Consistent marginals for the spin-½ compass two-leg ladder

Each cell n ∈ ℤ has spins aₙ and bₙ of length ½ (ħ = 1), and

H = Σₙ [aˣₙaˣₙ₊₁ + bˣₙbˣₙ₊₁ + 0.5 aᶻₙbᶻₙ].

Bound the ground-state energy per cell, e, by requiring a cluster's density matrix to look translation invariant.

Gaps and percentages come from the printed, rounded numbers.

On the consecutive sites a₁, b₁, a₂, b₂, a₃, b₃ (written a₁…b₃), sharing each term equally among its copies gives

K = (1/2) (aˣ₁aˣ₂ + aˣ₂aˣ₃ + bˣ₁bˣ₂ + bˣ₂bˣ₃) + (1/6) (aᶻ₁bᶻ₁ + aᶻ₂bᶻ₂ + aᶻ₃bᶻ₃),

whose translates add up to H. The sectors of K begin at −0.508 for even parity of the number of steps down from all spins up and −0.5098203 for odd. So e ≥ −0.50983 (bounds are verified and rounded outwards). Averaged over translations, the true state has the same reduced density matrix (marginal) on a₁…b₂ and a₂…b₃, and minimizing ⟨K⟩ under that condition raises the bound to −0.50880. To see what matters, each row below requires one more operator to have the same mean on all its copies in the cluster. Each was picked for its gain and simplicity, from up to 13 tried at that step.

operator | copies' means in the previous optimal density matrix | e ≥ | part of the full gain so far
aᶻₙbᶻₙ | −0.048, −0.028, −0.048 | −0.50880 | 100%

The multipliers of these conditions add terms that cancel between translates. Rounded, they give the certificate

K′ = 0.5 aˣ₁aˣ₂ + 0.5 aˣ₂aˣ₃ + 0.5 bˣ₁bˣ₂ + 0.5 bˣ₂bˣ₃ + 0.12 aᶻ₁bᶻ₁ + 0.26 aᶻ₂bᶻ₂ + 0.12 aᶻ₃bᶻ₃.

The sectors of K′ begin at −0.507 for even parity and −0.508802 for odd. So e ≥ −0.50881. The last row's −0.50880 uses the multipliers before rounding, in a separate certificate.

On a₁…a₄, equal shares give −0.50926, and equal marginals on a₁…a₃ and a₂…a₄ give −0.50800.

operator | copies' means in the previous optimal density matrix | e ≥ | part of the full gain so far
aˣₙaˣₙ₊₂ | 0.242, 0.249 | −0.50810 | 92%
aᶻₙbᶻₙ | −0.038, −0.032, −0.030 | −0.50800 | 100%

Rounded, the multipliers of these conditions give

K″ = 0.35 aˣ₁aˣ₂ + 0.3 aˣ₂aˣ₃ + 0.35 aˣ₃aˣ₄ + 0.5 bˣ₁bˣ₂ + 0.5 bˣ₂bˣ₃ + 0.15 aᶻ₁bᶻ₁ + 0.15 aᶻ₂bᶻ₂ + 0.2 aᶻ₃bᶻ₃ − 0.3 aˣ₁aˣ₃ + 0.3 aˣ₂aˣ₄.

The sectors of K″ begin at −0.508065 for even parity and −0.508065 for odd. So e ≥ −0.50807. The last row's −0.50800 uses the multipliers before rounding, in a separate certificate.

Matrix-product states of bond dimension χ give e ≤ −0.50784 (χ = 2 to 32). The best product state found has −0.50000, so the correlation energy is about 0.00784. The table's three lower bounds impose no condition, equal means for the terms of H, and equal marginals. The gap from the third to −0.50784 is given relative to the correlation energy.

best cluster tried of each length | states | no condition | terms of H | marginals | gap | time
a₁…b₂ | 16 | −0.5154 | −0.5154 | −0.5154 | 96% | 0.03 s
a₁…a₃ | 32 | −0.5094 | −0.50880 | −0.50880 | 12% | 0.04 s
a₁…b₃ | 64 | −0.50983 | −0.50880 | −0.50880 | 12% | 0.05 s
a₁…a₄ | 128 | −0.50926 | −0.50800 | −0.50800 | 2.0% | 0.1 s
a₁…b₄ | 256 | −0.5091 | −0.50800 | −0.50800 | 2.0% | 0.8 s

Hence −0.50800 ≤ e ≤ −0.50784. The lower bound comes from the marginals on a₁…a₄, by a separate certificate that is not printed. On a₁…b₄, operators outside H add nothing to the digits of −0.50800.

uncertified mean | optimum on 6 spins | on 8 | trial state
aˣₙaˣₙ₊₁ | −0.245 | −0.246 | −0.246
bˣₙbˣₙ₊₁ | −0.245 | −0.246 | −0.246
aᶻₙbᶻₙ | −0.037 | −0.033 | −0.032

The optimum has entropy 1.00 bits on a₁…b₃ but 1.98 on a₁…b₂, a drop that no translation-invariant state can have. On a₁…b₄ the drop is 0.99 bits.

With coefficient g on O = aᶻₙbᶻₙ, equal marginals within a₁…a₄ and freshly optimized trial states with χ ≤ 16 give:

g | e ≥ | e ≤ | product state | gap | ⟨O⟩ at the optimum | in the trial state
0.25 | −0.501965 | −0.501955 | −0.500000 | 0.51% | −0.016 | −0.016
0.5 | −0.50800 | −0.50784 | −0.50000 | 2.0% | −0.033 | −0.032
0.75 | −0.51847 | −0.51773 | −0.50000 | 4.2% | −0.051 | −0.048
1 | −0.5340 | −0.5317 | −0.5000 | 7.3% | −0.073 | −0.065
1.5 | −0.5821 | −0.5732 | −0.5000 | 12% | −0.120 | −0.102